Ising model on the Cairo pentagonal lattice, with J₁, J₂, J₃, J₄, J₆ and J₇

The infinite Cairo pentagonal lattice has sites (0,0), (4,4) of type A and (1,−3), (−3,−1), (3,1), (−1,3) of type B, repeated with periods (8,0) and (0,8), with metric R² = x² + y². Each site has a spin σ = ±1, and H = Σ J σᵢσⱼ, counting each pair once, with couplings labelled by symmetry class.

class | R² | example | pairs per site
1 | 8 | (5,−1) to (3,1), B–B | 1/3
2 | 10 | (0,0) to (3,1), A–B | 4/3
3 | 20 | (3,1) to (−1,3), B–B | 4/3
4 | 26 | (0,0) to (1,5), A–B | 4/3
6 | 40 | (−3,−1) to (3,1), B–B | 2/3
7 | 52 | (1,−3) to (−5,1), B–B | 4/3

Bound the ground-state energy per site, E₀, for (J₁, J₂, J₃, J₄, J₆, J₇) = (4, −1, 3, −1, 1, −1), (4, 3, −3, −2, 2, 1), (6, 5, 3, 1, 1, −1), (8, 1, −8, −7, −3, 6) and (−8, 1, 1, −1, 1, −1).

With spatial averages C = ⟨σᵢσⱼ⟩, the energy per site is E = (1/3)J₁C₁ + (4/3)J₂C₂ + (4/3)J₃C₃ + (4/3)J₄C₄ + (2/3)J₆C₆ + (4/3)J₇C₇. An inequality that holds in every state of a small cluster can be averaged over all the cluster's symmetry images. That makes it a linear constraint on these moments in any configuration, periodic or not. Below, a, b, c, … are the values on a cluster's sites, in order, and brackets give the classes of their pairs. Each step adds a constraint that the last optimum violates, and minimizes E again. The steps were picked from a wider search, with the final certificate known.

For (4, −1, 3, −1, 1, −1), E = (4/3)C₁ − (4/3)C₂ + 4C₃ − (4/3)C₄ + (2/3)C₆ − (4/3)C₇. Term by term, E ≥ −10 at the moments (C₁, C₂, C₃, C₄, C₆, C₇) = (−1, 1, −1, 1, −1, 1).
On the triangle a (0,0), b (3,1), c (1,5) [ab in class 2; bc in 3; ac in 4], ⟨(b+c−a)²⟩ = 3 − 2C₂ + 2C₃ − 2C₄ ≥ 1, as the sum is odd, so L₁ = 1 − C₂ + C₃ − C₄ ≥ 0. It was −2 at the last optimum; now linear programming gives E ≥ −22/3 at (−1, 1, −1, −1, −1, 1).
On the triangle a (3,1), b (−1,3), c (1,5) [bc in 1; ab, ac in 3], (a+b+c)² ≥ 1 gives L₂ = 1 + C₁ + 2C₃ ≥ 0. It was −2; now E ≥ −14/3 at (−1, 1, 0, 0, −1, 1).
On (5,−1), (−1,3), (1,5) [bc in 1; ab, ac in 7], (b+c−a)² ≥ 1 gives L₃ = 1 + C₁ − 2C₇ ≥ 0. It was −2, but (1, 1, −1, −1, −1, 1) still reaches −14/3.
On (1,−3), (3,1), (−1,3) [ab, bc in 3; ac in 6], (a+b+c)² ≥ 1 gives L₄ = 1 + 2C₃ + C₆ ≥ 0. It was −2; now E ≥ −10/3 at (−1, 1, 0, 0, −1, 0).
The certificate is E + 10/3 = (4/3)L₁ + (2/3)L₂ + (2/3)L₃ + (2/3)L₄, in which no term is negative. From above, a search of periodic cells suggests σ = −1 only where y ≡ 0, 3, 4, 5, 9, 15 mod 16 (12-site cell). Per cell 2 of 4, 8 of 16, 12 of 16, 4 of 16, 4 of 8 and 4 of 16 pairs are antiparallel, and the moments are (0, 0, −1/2, 1/2, 0, 1/2), so E₀ = −10/3.
Relative to the ordering energy (a uniformly random configuration’s energy minus this one’s), 10/3, the gap went 200%, 120%, 40%, 40%, 0, and dropping one constraint reopens it to 80% (L₁), 40% (L₂), 40% (L₃) or 40% (L₄). In this structure (0,0) and (0,8) and their periodic copies can each change at no cost, and no two share a term, so the residual entropy is at least (1/6) ln 2 per site.

For (4, 3, −3, −2, 2, 1), E = (4/3)C₁ + 4C₂ − 4C₃ − (8/3)C₄ + (4/3)C₆ + (4/3)C₇. With L₁ to L₄, E ≥ −44/3 at (−1, −1, 1, 1, −1, −1).
On the sites of L₁, (a+b−c)² ≥ 1 gives L₅ = 1 + C₂ − C₃ − C₄ ≥ 0. It was −2; now E ≥ −28/3 at (−1, −1, 1, −1, −1, −1).
On the sites of L₄, (a−b+c)² ≥ 1 gives L₆ = 1 − 2C₃ + C₆ ≥ 0. It was −2; now E ≥ −8 at (−1, −1, 0, 0, −1, −1).
On (−3,−1), (0,0), (3,1) [ab, bc in 2; ac in 6], (a+b+c)² ≥ 1 gives L₇ = 1 + 2C₂ + C₆ ≥ 0. It was −2; now E ≥ −20/3 at (−1, −1, 1, −1, 1, −1).
On the sites of L₃, (a+b+c)² ≥ 1 gives L₈ = 1 + C₁ + 2C₇ ≥ 0. It was −2; now E ≥ −16/3 at (−1, −1, 1, −1, 1, 0).
On the sites of L₂, (b+c−a)² ≥ 1 gives L₉ = 1 + C₁ − 2C₃ ≥ 0. It was −2, but (−1, 0, 0, 1, −1, 0) still reaches −16/3.
On (0,0), (−5,1), (1,5) [ab, ac in 4; bc in 7], (b+c−a)² ≥ 1 gives L₁₀ = 1 − 2C₄ + C₇ ≥ 0. It was −1; now E ≥ −44/9 at (−1/3, −1/3, 1/3, 1/3, −1/3, −1/3).
The certificate is E + 44/9 = (16/9)L₅ + (2/9)L₆ + (10/9)L₇ + (4/9)L₈ + (8/9)L₉ + (4/9)L₁₀. Take σ = +1 only where y ≡ 0, 5, 7 mod 12 (18-site cell). Per cell 4 of 6, 16 of 24, 8 of 24, 8 of 24, 8 of 12 and 16 of 24 pairs are antiparallel, which matches the optimum, so E₀ = −44/9.
Relative to the ordering energy, 44/9, the gap went 200%, 91%, 64%, 36%, 9.1%, 9.1%, 0, and dropping one constraint reopens it to 36% (L₅), 9.1% (L₆), 36% (L₇), 9.1% (L₈), 9.1% (L₉) or 9.1% (L₁₀). For general couplings the multipliers are (8J₂ + 4J₄ + 8J₇ − 4J₁ − 8J₃ − 8J₆)/9 on L₅, (2J₄ + 2J₆ + 4J₇ − 2J₁ − 2J₂ − 4J₃)/9 on L₆, (2J₁ + 2J₂ + 4J₃ − 2J₄ + 4J₆ − 4J₇)/9 on L₇, (2J₂ + 4J₄ + 8J₇ − J₁ − 2J₃ − 2J₆)/9 on L₈, (4J₁ − 2J₂ + 2J₃ − 4J₄ + 2J₆ − 8J₇)/9 on L₉ and (2J₁ − 4J₂ + 4J₃ − 8J₄ + 4J₆ − 4J₇)/9 on L₁₀. Varying J₂ alone, the proof holds for 1 ≤ J₂ ≤ 4. Above 4 the structure is beaten by σ = −1 only where y ≡ 0, 1, 5, 7, 9, 11, 15, 16, 20 mod 24 (18-site cell), with moments (−1/3, −2/3, 1/3, 0, 1/3, −1/3).

For (6, 5, 3, 1, 1, −1), E = 2C₁ + (20/3)C₂ + 4C₃ + (4/3)C₄ + (2/3)C₆ − (4/3)C₇. With L₁ to L₁₀, E ≥ −32/3 at (1, −1, −1, −1, 1, 1).
On (0,0), (3,1), (−1,3) [ab, ac in 2; bc in 3], (a+b+c)² ≥ 1 gives L₁₁ = 1 + 2C₂ + C₃ ≥ 0. It was −2; now E ≥ −20/3 at (−1, −1/2, 0, −1, 0, 0).
On (5,−1), (0,0), (3,1) [ac in 1; bc in 2; ab in 4], (a+b+c)² ≥ 1 gives L₁₂ = 1 + C₁ + C₂ + C₄ ≥ 0. It was −3/2; now E ≥ −16/3 at (−1/3, −1/3, −1/3, −1/3, −1/3, 1/3).
On the centred square a (1,−3), b (−3,−1), c (0,0), d (3,1), e (−1,3) [ac, bc, cd, ce in 2; ab, ad, be, de in 3; ae, bd in 6], ⟨(a+b+c+d+e)²⟩ = 5 + 8C₂ + 8C₃ + 4C₆ ≥ 1, so L₁₃ = 1 + 2C₂ + 2C₃ + C₆ ≥ 0. It was −2/3; now E ≥ −76/15 at (1/5, −1/5, −3/5, −1, 3/5, 3/5).
On the sites of L₁, (a+b+c)² ≥ 1 gives L₁₄ = 1 + C₂ + C₃ + C₄ ≥ 0. It was −4/5; now E ≥ −44/9 at (−1/3, −1/3, −1/3, −1/3, 1/3, 1/3).
The certificate is E + 44/9 = (2/9)L₂ + (2/3)L₃ + 2L₁₁ + (10/9)L₁₂ + (2/3)L₁₃ + (2/9)L₁₄. Take σ = +1 only where y ≡ 1, 3 mod 6 (18-site cell). Per cell 4 of 6, 16 of 24, 16 of 24, 16 of 24, 4 of 12 and 8 of 24 pairs are antiparallel, which matches the optimum, so E₀ = −44/9.
Relative to the ordering energy, 44/9, the gap went 118%, 36%, 9.1%, 3.6%, 0, and dropping one constraint reopens it to 9.1% (L₂), 23% (L₃), 36% (L₁₁), 23% (L₁₂), 9.1% (L₁₃) or 3.6% (L₁₄). As C₃ = −1/3 + (1/3)L₂ − (1/3)L₁₂ + (1/3)L₁₄, any configuration within ε of E₀ has −1/3 − (3/10)ε ≤ C₃ ≤ −1/3 + (3/2)ε.

For (8, 1, −8, −7, −3, 6), E = (8/3)C₁ + (4/3)C₂ − (32/3)C₃ − (28/3)C₄ − 2C₆ + 8C₇. With L₁ to L₁₄, E ≥ −18 at (1, 0, 1, 0, 1, −1).
On (−3,−1), (3,1), (1,5) [bc in 3; ab in 6; ac in 7], (a−b+c)² ≥ 1 gives L₁₅ = 1 − C₃ − C₆ + C₇ ≥ 0. It was −2; now E ≥ −12 at (0, −1/4, 1/2, 1/4, 0, −1/2).
On a (5,−1), b (0,0), c (3,1), d (−1,3), e (1,5) [ac, de in 1; bc, bd in 2; cd, ce in 3; ab, be in 4; ad, ae in 7], ⟨(a−b−c+d+e)²⟩ = 5 − 4C₃ − 4C₄ + 4C₇ ≥ 1, so L₁₆ = 1 − C₃ − C₄ + C₇ ≥ 0. It was −1/4; now E ≥ −34/3 at (−1/3, −1/3, 1/3, 1/3, 1/3, −1/3).
On a (−3,−1), b (5,−1), c (0,0), d (−5,1), e (3,1), f (−1,3), g (1,5), add these lines, whose means follow the arrows:
  2ad + fg − be → 2C₁
  2ce − 2ac → 0, in class 2
  −(df + ef) − 3eg → −5C₃
  −bc − 2cd − 3cg → −6C₄
  −2ae → −2C₆
  3ag + 2(bg + dg) + bf → 8C₇
  ab − de → 0, in a further class 9, with R² = 64
Over 2⁷ states the least sum is −7, so L₁₇ = 7 + 2C₁ − 5C₃ − 6C₄ − 2C₆ + 8C₇ ≥ 0. It was −2/3; now E ≥ −78/7 at (−1/7, −1/7, 3/7, 3/7, 3/7, −1/7).
The certificate is E + 78/7 = (4/3)L₅ + (44/21)L₉ + 2L₁₀ + (10/7)L₁₅ + (16/7)L₁₆ + (2/7)L₁₇. Take σ = +1 only at (−1,−5), (0,0), (1,5), (−3,7), (8,8), (3,9), with periods (16,0), (0,16) (24-site cell). Per cell 4 of 8, 16 of 32, 8 of 32, 8 of 32, 4 of 16 and 16 of 32 pairs are antiparallel, and the moments are (0, 0, 1/2, 1/2, 1/2, 0), so −78/7 ≤ E₀ ≤ −11. The gap, (2/7)·(1/2) = 1/7, comes from L₁₇ = 1/2. The search did not close it.
Relative to the ordering energy, 11, the gap went 64%, 9.1%, 3.0%, 1.3%, and dropping one constraint widens it to 15% (L₅), 17% (L₉), 12% (L₁₀), 7.1% (L₁₅), 5.5% (L₁₆) or 3.0% (L₁₇). The simpler choice of σ = −1 only where x − 3y ≡ 0, 2, 14 mod 16 (12-site cell) has moments (−1, −1/2, 0, 1/2, 1, 0), so the certificate's nonzero term is L₁₆ = 1/2, and it lies (16/7)·(1/2) = 8/7 above the lower bound.

For (−8, 1, 1, −1, 1, −1), E = −(8/3)C₁ + (4/3)C₂ + (4/3)C₃ − (4/3)C₄ + (2/3)C₆ − (4/3)C₇. With L₁ to L₁₇, E ≥ −6 at (1, −1/3, −1/3, 1, 1/3, 1).
On (5,−1), (3,1), (−1,3) [ab in 1; bc in 3; ac in 7], (b+c−a)² ≥ 1 gives L₁₈ = 1 − C₁ + C₃ − C₇ ≥ 0. It was −4/3; now E ≥ −62/15 at (1, −1/5, 1/5, 3/5, −3/5, 1/5).
On the sites of L₁₂, (b+c−a)² ≥ 1 gives L₁₉ = 1 − C₁ + C₂ − C₄ ≥ 0. It was −4/5; now E ≥ −10/3 at (1, 0, 0, 0, −1, 0).
The certificate is E + 10/3 = (4/3)L₁₈ + (4/3)L₁₉ + (2/3)(1 + C₆). Take σ = −1 only where x − y ≡ 0, 4, 10, 14 mod 16 (12-site cell). Per cell 0 of 4, 8 of 16, 8 of 16, 8 of 16, 8 of 8 and 8 of 16 pairs are antiparallel, which matches the optimum, so E₀ = −10/3.
Relative to the ordering energy, 10/3, the gap went 80%, 24%, 0, and dropping one constraint reopens it to 40% (L₁₈) or 24% (L₁₉). In this structure (0,8), (0,0), (4,12) and (4,4) and their periodic copies can each change at no cost, and no two share a term, so the residual entropy is at least (1/3) ln 2 per site.

The searches whose results were kept took 0.1 s, with candidate clusters and inequalities already listed.